Josephson array at offset charge 1/4 on the stacked triangular lattice: moment bootstrap

On the infinite stacked triangular lattice (triangular layers directly above one another), each site has a phase θ and an integer charge n = −i∂/∂θ. A site has 6 in-plane bonds and 2 interlayer bonds. With ν = n − 1/4 and θ_ij = θ_i − θ_j,
H = ½ Σ ν_i² − (1/8) Σ_in-plane cos θ_ij − (1/16) Σ_interlayer cos θ_ij.
Bound the ground-state energy per site, e.

Bounds and proved ranges are rounded outwards (lower ends down, upper ends up). Gaps come from the rounded bounds.

A first lower bound is an uncertainty relation. Let C + iS = (1/8) Σ_in-plane exp i(θ − θ_j) + (1/16) Σ_interlayer exp i(θ − θ_j) around a site, so that C² + S² ≤ 49/64. For A = ν − i(0.6)S, A†A ≥ 0 reads ν² ≥ 0.6C − 0.36S². A site's energy is at least ½ν² − ½C ≥ 0.18C² − 0.2C − 0.1378125, so e ≥ −0.194. Using instead ν² ≥ 1/16 and C ≤ 7/8 gives −13/32.

Trial states give the upper bounds −0.0417 from a mean-field product with ⟨n⟩ = 0.21 and |⟨exp iθ⟩| = 0.67; −0.0443 from a product of clusters of 4 sites.

The bootstrap works with the moments of a large periodic lattice's ground state, which stays a ground state when averaged over the space group, complex conjugation and the global phase. Let 1 be a neighbour of site 0 across an in-plane bond and 2 be a neighbour across an interlayer bond, with a prime for another such neighbour, and average over the choices. Products are Weyl-ordered. Then
e = ½⟨ν²⟩ − (3/8)⟨cos(θ₀ − θ₁)⟩ − (1/16)⟨cos(θ₀ − θ₂)⟩.
Minimizing this under constraints that the ground state obeys gives a lower bound. For any operators O, the matrix ⟨O†O′⟩ is positive (positivity), and ⟨[H, O]⟩ = 0 (stationarity). As no O can lower the energy, the matrix G(O, O′) = ½⟨O†[H, O′] + O′†[H, O]⟩ is positive too (stability). For example,
⟨[H, ν₀ exp i(θ₀ − θ₁)]⟩ = −1/16 − (5/16)⟨cos(θ₁ − θ₁′)⟩ − (1/16)⟨cos(θ₁ − θ₂)⟩ − ⟨ν₀ν₁ cos(θ₀ − θ₁)⟩ + ⟨ν₀² cos(θ₀ − θ₁)⟩ + (1/16)⟨cos(2θ₀ − 2θ₁)⟩ + (5/16)⟨cos(2θ₀ − θ₁ − θ₁′)⟩ + (1/16)⟨cos(2θ₀ − θ₁ − θ₂)⟩ = 0
⟨[H, ν₀ exp i(θ₀ − θ₂)]⟩ = −1/32 − (3/8)⟨cos(θ₁ − θ₂)⟩ − (1/32)⟨cos(θ₂ − θ₂′)⟩ − ⟨ν₀ν₂ cos(θ₀ − θ₂)⟩ + ⟨ν₀² cos(θ₀ − θ₂)⟩ + (1/32)⟨cos(2θ₀ − 2θ₂)⟩ + (3/8)⟨cos(2θ₀ − θ₁ − θ₂)⟩ + (1/32)⟨cos(2θ₀ − θ₂ − θ₂′)⟩ = 0
G(exp(iθ), exp(iθ)) = 1/2 + ⟨ν⟩
G(exp(−iθ), exp(−iθ)) = 1/2 − ⟨ν⟩
G(exp i(θ₀ − θ₁), exp i(θ₀ − θ₁)) = 1

The first rung is positivity for the operators 1, ν₀, and ν_j and exp ±iθ_0j for the 8 neighbours j of site 0. Later rungs add stationarity and stability, which grow with the moments in use, and these groups of operators (not counting any that the first rung has):
phases (9 operators): exp iθ within one step
doubles (16 operators): exp 2iθ_ij on bonds at site 0
kicks (100 operators): exp iθ_i times 1, ν_i, ν_j or exp iθ_ij, and adjoints, on the same bonds
currents (32 operators): ν_i exp ±iθ_ij there
integers: ⟨O†N(N − 1)O′⟩ is positive for phase factors O, as N = n₀ or n₀ + n_j is a whole number
Each dual certificate is checked in interval arithmetic. Its residual is controlled by a priori bounds from ⟨ν²⟩ ≤ 0.94, which holds because e is at most the energy of n = 0.

Each row keeps the earlier constraints. Where there was a choice, the first column shows the gap that each candidate would leave, and the best was taken. Gaps to −0.0443 are relative to the best trial state's gain over the state n = 0, which is 1/32 + 0.0443 ≈ 0.0756.
gap if added | added | moments | largest matrix | e ≥ | gap | seconds (other candidates excluded)
– | first rung | 29 | 26 | −0.1372 | 123% | 0.01
phases 123%, doubles 87%, kicks 60%, currents 61%, integers 121%, stationarity 123%, stability 123% | kicks | 112 | 50 | −0.0896 | 60% | 0.09
phases 60%, doubles 60%, currents 60%, integers 51%, stationarity 58%, stability 60% | integers | 220 | 50 | −0.0829 | 51% | 0.2
phases 51%, doubles 51%, currents 48%, stationarity 50%, stability 51% | currents | 225 | 58 | −0.0804 | 48% | 0.2
phases 48%, doubles 45%, stationarity 45%, stability 48% | doubles | 246 | 74 | −0.0781 | 45% | 0.3
phases 45%, stationarity 44%, stability 45% | stationarity | 246 | 74 | −0.0776 | 44% | 0.3
phases 44%, stability 44% | phases | 246 | 74 | −0.0776 | 44% | 0.3
– | stability | 267 | 74 | −0.0776 | 44% | 0.3
The last rung has 20 stationarity equations. Its gap is 55% without integers, 50% without currents, 45% without doubles, 45% without stationarity and still 44% without any one of kicks, phases or stability.

Some optimal moments of the first and last rungs follow. They are uncertified, and quantities at an optimum use their unrounded values. Extremizing a moment on the last rung, with the energy held below the best trial state's, proves a range for it. A dash marks a first-rung moment that isn't in e.
moment | first rung | last rung | proved range
⟨ν⟩ | – | −0.05 | −0.21 to 0.17
⟨ν²⟩ | 0.17 | 0.28 | 0.17 to 0.43
⟨cos(θ₀ − θ₁)⟩ | 0.51 | 0.49 | 0.29 to 0.59
⟨cos(θ₀ − θ₂)⟩ | 0.52 | 0.48 | −0.12 to 0.60
⟨ν₀ν₁⟩ | – | −0.04 | −0.11 to 0.08
⟨cos(2θ₀ − 2θ₁)⟩ | – | 0.06 | −0.04 to 0.13
The mean charge ⟨n⟩ = ⟨ν⟩ + 1/4 is strictly between 0 and 1, which excludes a Mott insulator of integer filling. In all, −0.0776 ≤ e ≤ −0.0443. Fitted to the last rung's moments, the operator A ≈ ν₀ + 0.052 − 0.15i Σ_in-plane sin θ_0j − 0.092i Σ_interlayer sin θ_0j + 0.017i Σ_in-plane sin 2θ_0j + 0.0003i Σ_interlayer sin 2θ_0j has ⟨A†A⟩ = 0.0065 before rounding, against 0.28 for its first term alone, so its square is a nearly tight constraint.

With kicks, integers, currents, doubles and stationarity added, at other Josephson couplings:
factor | e ≥ | trial state's e | ⟨ν⟩
1/4 | 0.02903 | 0.02968 | −0.253 to −0.242
1/2 | 0.012 | 0.026 | −0.28 to 0.01
2 | −0.327 | −0.282 | −0.30 to 0.30
4 | −0.937 | −0.885 | −0.32 to 0.32